Ground-state conditions that use the Hamiltonian: 4 electrons in 6 orbitals of [H₂B···H···SiH₃]⁺ with H1 1.56 Å from B and 1.58 Å from Si

The reacting complex [H₂B···H···SiH₃]⁺, with H1 1.56 Å from B and 1.58 Å from Si, in a straight line. Bond lengths in Å: B–H3 1.16. We keep 4 electrons in 6 localized RHF/6-31G* orbitals, and freeze the other 20. Filled in the mean field: 1 = σ(B–H1–Si), 2 = σ(B–H3). Empty: 3 = p(B), 4 = σ*(H1–Si), 5 = σ*(H1–B), 6 = σ*(B–H3).

H = Σ h_pq E_pq + ½ Σ (pq|rs)(E_pq E_rs − δ_qr E_ps), where E_pq = a_p†a_q + b_p†b_q, and a and b annihilate up and down electrons. Our bounds are for this finite model, defined by these rounded integrals, with h_pq = h_qp, (pq|rs) = (qp|rs) = (rs|pq) and all others zero. Repulsion integrals under 8 were replaced by their mean field. All energies are in millihartree.
h11 = −1954, h22 = −2034, h33 = −1549, h44 = −960, h55 = −1505, h66 = −1193, h12 = −60, h14 = −168, h15 = 27, h16 = −26, h24 = 16, h25 = 47, h26 = −49, h45 = 121, h46 = −9, h56 = 96
(11|11) = 569, (11|22) = 265, (11|33) = 306, (11|44) = 386, (11|55) = 445, (11|66) = 270, (22|22) = 652, (22|33) = 421, (22|44) = 171, (22|55) = 399, (22|66) = 603, (33|33) = 482, (33|44) = 192, (33|55) = 430, (33|66) = 410, (44|44) = 392, (44|55) = 274, (44|66) = 174, (55|55) = 518, (55|66) = 396, (66|66) = 609
(13|13) = 11, (14|14) = 73, (15|15) = 99, (16|16) = 9, (23|23) = 39, (25|25) = 31, (26|26) = 142, (35|35) = 29, (36|36) = 29, (45|45) = 21, (56|56) = 27
(11|12) = 8, (11|14) = 91, (11|15) = 91, (11|16) = −15, (11|25) = −32, (11|26) = 45, (11|45) = 49, (11|46) = −10, (11|56) = −26, (22|14) = 38, (22|15) = −64, (22|16) = 27, (22|24) = −16, (22|25) = 9, (22|26) = −41, (33|12) = 11, (33|14) = 47, (33|15) = −69, (33|26) = 73, (44|15) = 75, (44|16) = −11, (44|24) = 8, (44|25) = −17, (44|26) = 20, (44|45) = 22, (44|56) = −15, (55|12) = 13, (55|14) = 87, (55|15) = −27, (55|25) = −17, (55|26) = 76, (55|45) = 18, (66|14) = 40, (66|15) = −62, (66|16) = 24, (66|24) = −14, (66|26) = −70
(12|15) = −8, (12|25) = −11, (12|26) = 12, (12|56) = −8, (13|23) = 10, (13|35) = −16, (13|36) = 8, (14|15) = 14, (14|26) = 11, (14|45) = 28, (15|16) = −13, (15|26) = −18, (15|45) = 34, (16|56) = −9, (23|35) = −12, (23|36) = 31, (25|26) = −10, (25|56) = 24, (35|36) = −10

We want to raise a lower bound on the energy E of the lowest singlet by using that it is an eigenstate, and not just any state. The variational 2-RDM (two-electron reduced density matrix) lower bound, or bootstrap, is a semidefinite program. Its unknowns are the one- and two-body moments (expectation values), and it minimizes ⟨H⟩ under conditions that the true state meets. The moments that it finds, the minimizer, need not be those of any state. They can be taken real, and averaged over spin rotations and the changes of orbitals' signs that leave H unchanged. They obey the sum rules ⟨N⟩ = 4, ⟨E_pq N⟩ = 4⟨E_pq⟩ and ⟨S²⟩ = 0, with ⟨b_p†a_q S₊⟩ = 0 since S₊ = Σ a_p†b_p annihilates a singlet. The usual conditions are ⟨O†O⟩ ≥ 0 for every O that removes two electrons (the P condition), adds two (Q) or moves one (G), and each splits into a singlet and a triplet block by the spin of O. We first tried the removal, attachment and spin-flip conditions below on top of P, Q and G, with thresholds just under the exact ones, but together they closed under 1% of the gap. So, to give them more to do, we start with Q and G alone. At each step we try further conditions, going on to larger ones, up to a limit, if none gains much. We shortlist them by their results, and from that list keep the cheapest that gains at least half as much as the best.

For orbital 1, say, α1 = a1†a1, β1 = b1†b1, α1′ = 1 − α1, n1 = E11, m1 = 2 − n1, S1 is its spin, and z1, s1 and d1 project on zero, single and double occupation. A configuration lists the number of electrons in each orbital. The upper bound comes from a trial state, here the lowest singlet eigenvector, at −5722.401. Its main configurations, with their weights rounded down, are 220000 98.0%, 200002 0.71%, 020020 0.60%, 020200 0.23%, 202000 0.13%, 110011 0.04%. Numbers are computed in floating point unless they are called proved. Proved bounds are rounded outwards. Unproved energies and gains can be off by 1 in their last digit, as we round them so that they add up. Working uses the printed numbers, an expectation value given without working uses the unrounded moments, and a 0 may be a small number rounded.

If O takes the state into sectors whose energies are all at least E + Δ, then ⟨O†[H, O]⟩ ≥ Δ⟨O†O⟩. With O a combination of single annihilators (removal) or creators (attachment), this is a matrix condition on the two-body moments, as in the extended Koopmans theorem. For spin flips, O is a combination of the a_p†b_q, and we add the same inequality for O†, which cancels the three-body terms.

We need proved thresholds Δ. The trial state proves E ≤ −5722.400, and P, Q and G prove these bounds on the neighbouring sectors, all rounded outwards.
Removing an electron gives a doublet, at least −4941.882. So removal energies are at least −4941.882 − (−5722.400) ≥ 780.
Adding an electron gives a doublet, at least −5903.012. So attachment energies are at least −5903.012 − (−5722.400) ≥ −181.
Flipping a spin gives a triplet, at least −5531.466. So spin-flip energies are at least −5531.466 − (−5722.400) ≥ 190.

Step 1. Q and G give −5734.186, which leaves a gap of 11.785. We show a few of the moments, rounded, in units of 10⁻⁴. We mostly pick ones that differ a lot from the trial state's, or that a test below depends on.
moment | meaning | trial state | minimizer
n3 | electrons in p(B) | 33 | 228
m2n6 | holes in σ(B–H3) times electrons in σ*(B–H3) | 300 | 485
S3·S4 | spin correlation of p(B) and σ*(H1–Si) | 0 | −104
S3·S5 | spin correlation of p(B) and σ*(H1–B) | 0 | −38
E41² | a pair from σ(B–H1–Si) to σ*(H1–Si) | −976 | −1635
E52² | a pair from σ(B–H3) to σ*(H1–B) | −412 | −1199
E62² | a pair from σ(B–H3) to σ*(B–H3) | −1688 | −2095
Against the trial state, the minimizer changes the terms of H that move no electrons by +16.91. Among the others, it saves most on moving a pair from σ(B–H3) to σ*(B–H3) (−5.78), then a pair from σ(B–H1–Si) to σ*(H1–Si) (−4.81), then a pair from σ(B–H1–Si) to σ*(H1–B) (−4.41).
With K = n3 + n4 + n5 + n6 electrons excited, ⟨K(K − 1)⟩/⟨K⟩ would be 1 for double excitations alone. It is 1.01 in the trial state and 2.02 in the minimizer, whose excitations come in larger bunches.

The largest Δ at which each condition holds in the trial state is 802 for removal, −144 for attachment and 278 for spin flips, and in the minimizer 808, −141 and −3. That leaves out the eigenvectors of the right-hand side's matrix with eigenvalues under 0.0001.

At each step we search separately for broken removal, attachment and spin-flip inequalities, and reserve up to two numbered tests for them in this step, and up to one in each later step, even if other kinds of test promise more. To find the other numbered tests, we scan thousands of simple inequalities at the minimizer, and pick a few that it breaks, favouring short ones with a large estimated gain.

(1) This tests the energy of flipping a spin in p(B), with O = a3†b3. We write out the commutator's largest terms, with the moments as plain numbers, and add the others last.
⟨[O†, [H, O]]⟩ = ⟨−(248/3) E32E63 + (232/3) S3·S5 + 104 S2·S3 − (40/3) E21n3 − (80/3) E31E23 + (128/3) E31E53 + 32 E32E53 + …⟩ = −(248/3)(−0.004) + (232/3)(−0.0038) + 104(−0.0013) − (40/3)(−0.0084) − (80/3)(0.003) + (128/3)(−0.0017) + 32(0.0019) + (−0.02) ≈ −0.1
⟨O†O + OO†⟩ = ⟨n3 − 2 d3⟩ = 0.0205
With Δ = 190, ⟨[O†, [H, O]]⟩ − Δ⟨O†O + OO†⟩ = −0.1 − 190(0.0205) = −3.995, which is impossible. The trial state gives 0.

Erdahl's T1 condition is ⟨O†O + OO†⟩ ≥ 0 for any sum O of products of three annihilators. The three-body terms cancel.
(2) This tests the amplitude for moving a pair from σ(B–H3) to p(B) with the T1 operators u = a2b2a6, v = a3b3a6 and w = a5b5a6, writing (u,v) for ⟨u†v + vu†⟩.
(u,u) = ⟨α2β2α6 + α2′β2′α6′⟩ = ⟨½ n6 + z2 − ½ m2n6⟩ = ½(154) + 204 − ½(485) = 38.5
(v,v) = ⟨α3β3α6 + α3′β3′α6′⟩ = ⟨1 − n3 − ½ n6 + d3 + ½ n3n6⟩ = 10000 − 228 − ½(154) + 11 + ½(207) = 9809.5
(w,w) = ⟨α5β5α6 + α5′β5′α6′⟩ = ⟨1 − n5 − ½ n6 + d5 + ½ n5n6⟩ = 10000 − 239 − ½(154) + 81 + ½(114) = 9822
(u,v) = ⟨a3†b3†b2a2⟩ = ⟨½ E32²⟩ = ½(−1393) = −696.5
(u,w) = ⟨a5†b5†b2a2⟩ = ⟨½ E52²⟩ = ½(−1199) = −599.5
(v,w) = ⟨a5†b5†b3a3⟩ = ⟨½ E53²⟩ = ½(−189) = −94.5
For O = 20u + v + w, (O,O) = 400(38.5) + 9809.5 + 9822 + 40(−696.5) + 40(−599.5) + 2(−94.5) = −16997.5, which is impossible. The trial state gives 5350. Mixing in 16997.5/22347.5 ≈ 76% of the trial state would repair it, so alone it can close at most that much of the gap.

Three sets in braces give the orbitals for each of O's three factors.
A condition's cost is its number of Lagrange multipliers: one for an equation or inequality, and r(r + 1)/2 for each spin block with r rows, which makes 2034 for P, Q and G. Its least eigenvalue is that of its matrix at the current minimizer, in the moments' units, with a row for each distinct product of operators. Its gain is the rise in the bound when we add it and solve again.
To search for good orbitals for a type of condition, we estimate the gains of many choices, solve with up to three of the most promising, and list the best. Other candidates may just take the orbitals of a numbered test. In all we solve with 10 conditions, and list 9.
condition | cost | least eigenvalue | gain
(1) alone | 1 | – | 0.517
(2) alone | 1 | – | 1.267
(2) with any coefficients | 6 | −47 | 1.275
attachment energies ≥ −181 | 21 | – | 0.000
removal energies ≥ 780 | 21 | – | 0.000
triplet P | 120 | −54 | 5.353
T1 on {2,5}{1,5,6}{2,5,6} | 146 | −43 | 0.351
singlet P | 231 | −282 | 9.270
spin-flip energies ≥ 190 | 666 | – | 0.802
We keep triplet P, and the gap falls to 6.432.

Step 2.
moment | meaning | trial state | minimizer
d4 | σ*(H1–Si) doubly occupied | 24 | −11
n4 | electrons in σ*(H1–Si) | 51 | 100
m1m2 | holes in σ(B–H1–Si) times holes in σ(B–H3) | 14 | 286
S3·S4 | spin correlation of p(B) and σ*(H1–Si) | 0 | −42
E41² | a pair from σ(B–H1–Si) to σ*(H1–Si) | −976 | −1341
⟨K(K − 1)⟩/⟨K⟩ is 1.97, against 1.01 in the trial state.

(3) This tests the energy of flipping a spin in σ*(H1–Si), with O = a4†b4.
⟨[O†, [H, O]]⟩ = ⟨−205 E54 − 11 E41E62 + 49 E54m1 − 14 E41E51 + 56 S4·S5 − 11 E62E14 − 87 E41n5 + …⟩ = −205(−0.0026) − 11(−0.0375) + 49(−0.0048) − 14(0.0105) + 56(−0.0023) − 11(0.0062) − 87(−0.0007) + 0.12 ≈ 0.55
⟨O†O + OO†⟩ = ⟨n4 − 2 d4⟩ = 0.0123
With Δ = 190, ⟨[O†, [H, O]]⟩ − Δ⟨O†O + OO†⟩ = 0.55 − 190(0.0123) ≈ −1.79, which is impossible. The trial state gives 0.34. So alone it can close at most 1.79/2.13 ≈ 84% of the gap.

(4) An odd number of electrons in σ(B–H1–Si) and σ(B–H3) leaves a net spin. With Y = m1 − m2 − 2 n4 + 2 n6 − 1 and T = S1 − S2, Y + 2Tz is odd, so its square is at least 1, and averaging over rotations gives 3Y² + 4T² ≥ 3.
⟨Y²⟩ = ⟨1 − m1 + 3 m2 + 8 n4 + 2 z1 + 2 z2 + 8 d4 + 8 d6 − 2 m1m2 − 4 m1n4 + 4 m1n6 + 4 m2n4 − 4 m2n6 − 8 n4n6⟩ = 10000 − 279 + 3(301) + 8(100) + 2(136) + 2(148) + 8(−11) + 8(30) − 2(286) − 4(198) + 4(127) + 4(115) − 4(376) − 8(52) = 9828
⟨T²⟩ = ⟨¾ s1 + ¾ s2 − 2 S1·S2⟩ = ¾(7) + ¾(4) − 2(0) = 8.25
⟨3Y² + 4T² − 3⟩ = 3(9828) + 4(8.25) − 30000 = −483, which is impossible. The trial state gives 1199. So alone it can close at most 483/1682 ≈ 29% of the gap.

The stability condition is ⟨[O†, [H, O]]⟩ ≥ 0 for every combination O of the E_pq, which keeps N and S and so can't lower the energy.
We solve with 10 conditions, and list 8.
condition | cost | least eigenvalue | gain
(4) alone | 1 | – | 0.072
(3) alone | 1 | – | 0.571
removal energies ≥ 780 | 21 | – | 0.000
attachment energies ≥ −181 | 21 | – | 0.000
T1 on {1}{2,5}{2,5,6} | 42 | −52 | 0.319
singlet P | 231 | −222 | 5.333
spin-flip energies ≥ 190 | 666 | – | 1.530
stability condition | 666 | – | 0.000
The last addition has raised the gain of spin-flip energies ≥ 190 from 0.802 to 1.530. We keep singlet P, and the gap falls to 1.099.

Step 3.
moment | meaning | trial state | minimizer
m1m2 | holes in σ(B–H1–Si) times holes in σ(B–H3) | 14 | 131
m1n3 | holes in σ(B–H1–Si) times electrons in p(B) | 8 | 67
m1n5 | holes in σ(B–H1–Si) times electrons in σ*(H1–B) | 258 | 285
E21² | a pair from σ(B–H1–Si) to σ(B–H3) | 49 | 68
E52² | a pair from σ(B–H3) to σ*(H1–B) | −412 | −597
⟨K(K − 1)⟩/⟨K⟩ is 1.54, against 1.01 in the trial state.

(5) This tests the amplitude for moving a pair from σ(B–H1–Si) to σ*(H1–Si) with the T1 operators u = a1b1a5, v = a2b2a5 and w = a4b4a5.
(u,u) = ⟨α1β1α5 + α1′β1′α5′⟩ = ⟨½ n5 + z1 − ½ m1n5⟩ = ½(152) + 94 − ½(285) = 27.5
(v,v) = ⟨α2β2α5 + α2′β2′α5′⟩ = ⟨½ n5 + z2 − ½ m2n5⟩ = ½(152) + 101 − ½(89) = 132.5
(w,w) = ⟨α4β4α5 + α4′β4′α5′⟩ = ⟨1 − n4 − ½ n5 + d4 + ½ n4n5⟩ = 10000 − 58 − ½(152) + 27 + ½(15) = 9900.5
(u,v) = ⟨a2†b2†b1a1⟩ = ⟨½ E21²⟩ = ½(68) = 34
(u,w) = ⟨a4†b4†b1a1⟩ = ⟨½ E41²⟩ = ½(−1029) = −514.5
(v,w) = ⟨a4†b4†b2a2⟩ = ⟨½ E42²⟩ = ½(93) = 46.5
For O = 20u − 5v + w, (O,O) = 400(27.5) + 25(132.5) + 9900.5 − 200(34) + 40(−514.5) − 10(46.5) = −3632, which is impossible. The trial state gives 2061.

T2 is like T1, but for products of a creator followed by two annihilators. T2′ extends T2 by letting each of its two squares add its own single annihilators, on any of the same orbitals, to O. Braces limit O to some orbitals. We can ask that a few orbitals have a positive reduced density matrix, with only the electron numbers and spins that the other orbitals can complete. Its higher moments are new unknowns, shared with any other condition on those orbitals. A density matrix has a row for each allowed state. Higher moments are chosen to make the least eigenvalue as large as possible, even where kept conditions share them.
We solve with 15 conditions, and list 8.
condition | cost | least eigenvalue | gain
(5) with any coefficients | 6 | −8.9 | 0.130
removal energies ≥ 780 | 21 | – | 0.000
attachment energies ≥ −181 | 21 | – | 0.000
T1 on {4}{1,5}{1,5,6} | 42 | −4.4 | 0.069
density matrix of {1,2,5} | 91 | −1.5 | 0.292
T1 on {1,2,4,5} | 220 | −11 | 0.186
T2′ on {1,2,5,6}†{5}{1,2} | 336 | −6.9 | 0.125
spin-flip energies ≥ 190 | 666 | – | 0.000
The last addition has cut the gain of spin-flip energies ≥ 190 from 1.530 to 0.000. We keep the density matrix of {1,2,5}, and the gap falls to 0.807.

Step 4. The unit is now 10⁻⁵.
moment | meaning | trial state | minimizer
d3 | p(B) doubly occupied | 166 | 207
m1m2 | holes in σ(B–H1–Si) times holes in σ(B–H3) | 136 | 1150
m2n4 | holes in σ(B–H3) times electrons in σ*(H1–Si) | 41 | 683
S1·S3 | spin correlation of σ(B–H1–Si) and p(B) | 0 | −8
E41² | a pair from σ(B–H1–Si) to σ*(H1–Si) | −9764 | −10223
Against the trial state, the minimizer changes the terms of H that move no electrons by +1.73. Among the others, it saves most on moving a pair from σ(B–H1–Si) to σ*(H1–Si) (−0.33), then a pair from σ(B–H3) to σ*(H1–B) (−0.28), then a pair from σ(B–H3) to σ*(B–H3) (−0.18).
⟨K(K − 1)⟩/⟨K⟩ is 1.48, against 1.01 in the trial state.

(6) The spin of p(B) can't pair fully with σ(B–H1–Si) and σ(B–H3) at once. They have spin j ≤ 1, and its product with a spin ½ is at least −(j + 1)/2. So S3·(S1 + S2) ≥ −s3.
⟨s3 + S1·S3 + S2·S3⟩ = 5 + (−8) + (−7) = −10, which is impossible. The trial state gives 0.

We solve with 16 conditions, and list 10.
condition | cost | least eigenvalue | gain
(6) alone | 1 | – | 0.004
removal energies ≥ 780 | 21 | – | 0.000
attachment energies ≥ −181 | 21 | – | 0.000
(6) for every choice of orbitals | 60 | – | 0.005
T1 on {1,4}{1,5,6}{4,5,6} | 181 | −39 | 0.084
T1 on {1,2,4,5} | 220 | −26 | 0.022
density matrices of {1,2,6}, {1,5,6}, {2,4,5} and {4,5,6} | 364 | −14 | 0.226
spin-flip energies ≥ 190 | 666 | – | 0.000
T1 on {1,2,4,5,6} | 875 | −82 | 0.265
T2′ on {1,5}†{1,2,5,6}{1,2,5,6} | 898 | −117 | 0.169
We keep the density matrices of {1,2,6}, {1,5,6}, {2,4,5} and {4,5,6}, and the gap falls to 0.581.

Step 5.
moment | meaning | trial state | minimizer
d3 | p(B) doubly occupied | 166 | 201
m1m2 | holes in σ(B–H1–Si) times holes in σ(B–H3) | 136 | 603
m1n3 | holes in σ(B–H1–Si) times electrons in p(B) | 81 | 354
S3·S5 | spin correlation of p(B) and σ*(H1–B) | 0 | 8
E41² | a pair from σ(B–H1–Si) to σ*(H1–Si) | −9764 | −10102
⟨K(K − 1)⟩/⟨K⟩ is 1.21, against 1.01 in the trial state.

(7) The spin of σ*(H1–B) can couple to p(B) only while that holds one electron, and S3·S5 is −¾ in a singlet and ¼ in a triplet. So S3·S5 ≤ ¼ s3.
⟨¼ s3 − S3·S5⟩ = ¼(6) − 8 = −6.5, which is impossible. The trial state gives 0.

We solve with 15 conditions, and list 9.
condition | cost | least eigenvalue | gain
attachment energies ≥ −181 | 21 | – | 0.000
removal energies ≥ 780 | 21 | – | 0.000
(7) for every choice of orbitals | 30 | – | 0.008
T1 on {4}{1,2,5}{1,2,5,6} | 141 | −32 | 0.071
density matrix of {1,2,5,6} | 507 | −6.7 | 0.285
spin-flip energies ≥ 190 | 666 | – | 0.000
T1 on {1,2,3,5,6} | 875 | −64 | 0.125
T2′ on {2,5,6}†{1,2,6}{1,4,5} | 2191 | −50 | 0.149
all of T1 | 2695 | −93 | 0.362
We keep the density matrix of {1,2,5,6}, and the gap falls to 0.296.

How much does the threshold matter? The least spin-flip energy, from the sectors' lowest eigenvalues, is 271.4. We impose the spin-flip condition with several thresholds, valid or not.
Δ | bound at the start | with our other additions
140 | −5733.567 | −5722.697
190 | −5733.384 | −5722.697
283 | −5732.758 | −5722.660
298 | −5725.872 | −5694.810
378 | over 100 above the trial state | over 100 above the trial state
From Δ = 298 on, a result lies above the trial state's −5722.401. So a threshold that is only guessed can give a false bound.

Our five additions cost 1313. Leaving out each addition in turn would lose 0.239, 1.872, 0.000, 0.038 and 0.285. So the density matrix of {1,2,5} could now be dropped. For comparison, P, Q and G leave 1.099 alone, or 0.006 with all of T2′.

For the conditions that we kept, the Lagrange multipliers write H as a constant plus terms with nonnegative expectation values (a sum-of-squares certificate, too long to print). Rounding them and the trial state, checking in exact arithmetic and rounding the result outwards proves −5722.697 ≤ E ≤ −5722.400.
Evaluating the certificate in the trial state shows where the remaining gap is, rounded so as to add up: 0.088 in Q, 0.085 in G, 0.019 in triplet P, 0.027 in singlet P, 0.005 in the density matrix of {1,2,5}, 0.017 in the density matrices of {1,2,6}, {1,5,6}, {2,4,5} and {4,5,6} and 0.055 in the density matrix of {1,2,5,6}.